Ground-state bootstrap of a loop of three Josephson junctions

Superconducting islands 1 and 2 and the ground, 0, are joined by the junctions 1–0, 1–2 (area 0.75, flux phase π) and 2–0. A junction of the default area, 1, has capacitance C and Josephson energy 2, in units of e²/2C. A further capacitance C joins each of 1–0 and 2–0. H = 4nᵀc⁻¹n + V, where c is the capacitance matrix in units of C, nⱼ = −i ∂/∂φⱼ counts Cooper pairs, with no cut-off, and
  V = −2 cos φ₁ − 2 cos φ₂ + 1.5 cos(φ₁ − φ₂).
Bound the ground energy E₀ on both sides.

Bounds, including derived ones, are rounded outwards (lower ones down, upper ones up). Gaps and growth factors come from the printed numbers.

Here c = [2.75, −0.75; −0.75, 2.75], so the charging energy is (11n₁² + 6n₁n₂ + 11n₂²)/7. The ground state is invariant under (φ₁, φ₂) → (−φ₁, −φ₂) and (φ₁, φ₂) → (φ₂, φ₁). For an angle θ, write i[H, θ] = 2κm with [θ, m] = i, and V′ = i[m, V]. The stationarity of m sin tθ is the recursion 2κt⟨m cos tθ m⟩ = ⟨V′ sin tθ⟩ − ½κt³⟨cos tθ⟩. For instance, at t = 1:
  θ = φ₁: κ = 11/7, m = (11n₁ + 3n₂)/11, V′ = (22 sin φ₁ + 6 sin φ₂ − 12 sin(φ₁ − φ₂))/11
    ⟨m cos θ m⟩ = (154 − 121⟨cos φ₁⟩ − 84⟨cos φ₂⟩ − 154⟨cos 2φ₁⟩ − 42⟨cos(φ₁ + φ₂)⟩ + 42⟨cos(φ₁ − φ₂)⟩ + 84⟨cos(2φ₁ − φ₂)⟩)/484
  θ = φ₁ − φ₂: κ = 16/7, m = 0.5n₁ − 0.5n₂, V′ = sin φ₁ − sin φ₂ − 1.5 sin(φ₁ − φ₂)
    ⟨m cos θ m⟩ = (−21 + 14⟨cos φ₁⟩ + 14⟨cos φ₂⟩ − 32⟨cos(φ₁ − φ₂)⟩ − 14⟨cos(2φ₁ − φ₂)⟩ − 14⟨cos(φ₁ − 2φ₂)⟩ + 21⟨cos(2φ₁ − 2φ₂)⟩)/128

For a real periodic F, H is the local energy ε = (H exp F)/exp F plus a positive form in the operators ∂ⱼ − ∂ⱼF. Take
  F = 0.6 cos φ₁ + 0.6 cos φ₂ − 0.35 cos(φ₁ − φ₂)
  ∂₁F = −0.6 sin φ₁ + 0.35 sin(φ₁ − φ₂)
  ∂₂F = −0.6 sin φ₂ − 0.35 sin(φ₁ − φ₂)
  ε = (−247 − 286 cos φ₁ − 286 cos φ₂ + 99 cos 2φ₁ + 54 cos(φ₁ + φ₂) + 191 cos(φ₁ − φ₂) + 99 cos 2φ₂ − 84 cos(2φ₁ − φ₂) − 84 cos(φ₁ − 2φ₂) + 49 cos(2φ₁ − 2φ₂))/350
A sum of squares proves ε ≥ −1.54, so E₀ ≥ −1.54. With more harmonics,
  F = 0.69 cos φ₁ + 0.69 cos φ₂ − 0.03 cos 2φ₁ − 0.33 cos(φ₁ − φ₂) − 0.03 cos 2φ₂ + 0.01 cos(2φ₁ − φ₂) + 0.01 cos(φ₁ − 2φ₂)
  ε = (−123044 − 80848 cos φ₁ − 80848 cos φ₂ + 25281 cos 2φ₁ + 22172 cos(φ₁ + φ₂) + 70590 cos(φ₁ − φ₂) + 25281 cos 2φ₂ − 9108 cos 3φ₁ − 2424 cos(2φ₁ + φ₂) − 25348 cos(2φ₁ − φ₂) − 2424 cos(φ₁ + 2φ₂) − 25348 cos(φ₁ − 2φ₂) − 9108 cos 3φ₂ + 396 cos 4φ₁ + 5790 cos(3φ₁ − φ₂) + 216 cos(2φ₁ + 2φ₂) + 18588 cos(2φ₁ − 2φ₂) + 5790 cos(φ₁ − 3φ₂) + 396 cos 4φ₂ − 228 cos(4φ₁ − φ₂) − 1644 cos(3φ₁ − 2φ₂) − 1644 cos(2φ₁ − 3φ₂) − 228 cos(φ₁ − 4φ₂) + 43 cos(4φ₁ − 2φ₂) + 58 cos(3φ₁ − 3φ₂) + 43 cos(2φ₁ − 4φ₂))/140000
Now ε ≥ −1.46, so E₀ ≥ −1.46.

At level L, an operator O combines products of up to L of V's exponentials, and of up to L − 1 with one nⱼ. Every state has ⟨O†O⟩ ≥ 0, and the ground state is stationary and has ⟨O†[H, O]⟩ ≥ 0 too. The least and greatest ⟨H⟩ that they allow bound E₀, by exactly checked semidefinite duals. The gap is from the lower bound to the best trial energy, relative to the energy gained from V, −E₀ ≈ 1.31.

L | operators | lower, from ⟨O†O⟩ alone | lower | upper | gap | seconds
1 | 9 | −1.63 | −1.48 | none | 0.13 | 0.06
2 | 33 | −1.328 | −1.3091 | −0.57 | 0.0010 | 0.2
3 | 75 | −1.3092 | −1.3077371 | −0.88 | 1.9×10⁻⁶ | 0.9

Trial states give E₀ ≤ −1.18 (a product state) and E₀ ≤ −1.3077346 (all |nⱼ| ≤ 15). The bootstrap's upper bound can't pass about −1.08, the ground energy with n shifted by (0.5, 0.5), whose commutators are the same. With constraints left out at level 2:

restriction | lower | distance from the best trial energy grows by
no exponential multiplies an nⱼ | −1.336 | ×21
only multiples of one term's angle | −1.3120 | ×3.1
⟨O†[H, O]⟩ ≥ 0 only at level 1, stationarity kept | −1.326 | ×13
no product of two exponentials | −1.338 | ×22
no new operator uses φ₁ or φ₂ | −1.43 | ×90

The constraints bound other means too. The last two columns are uncertified.

mean of | certified at level 2, with ⟨H⟩ ≤ the trial energy | an optimum of ⟨O†O⟩ ≥ 0 at level 1 | product state
cos φ₁ | [0.465, 0.485] | 0.50 | 0.54
cos(φ₁ − φ₂) | [0.017, 0.047] | −0.059 | 0.29
n₁² | [0.1667, 0.1761] | 0.15 | 0.17
n₁n₂ | [0.0039, 0.0105] | −0.0099 | 0 within 10⁻⁴

The mean of 1.5 cos(φ₁ − φ₂) is provably positive, so that term is frustrated. O = −sin φ₁ + sin φ₂ − 0.5 sin(φ₁ − φ₂) has zero mean, ⟨O[H, O]⟩ ≤ 2.309 and ⟨O²⟩ ≥ 1.846, so E₁ − E₀ ≤ 1.251 (diagonalization gives 1.131). With a flux phase of 0 on junction 1–2 instead, level 2 and a trial state put E₀ in [−2.6490, −2.6423], lower by at least 1.33. With a flux phase of π/2 on junction 1–2 instead, level 2 and a trial state put E₀ in [−2.1644, −2.1599], lower by at least 0.852. The harmonic approximation min V + ½Σω, with min V ≈ −2.833 and ω ≈ 1.95, 2.31, gives −0.703, which is provably too high.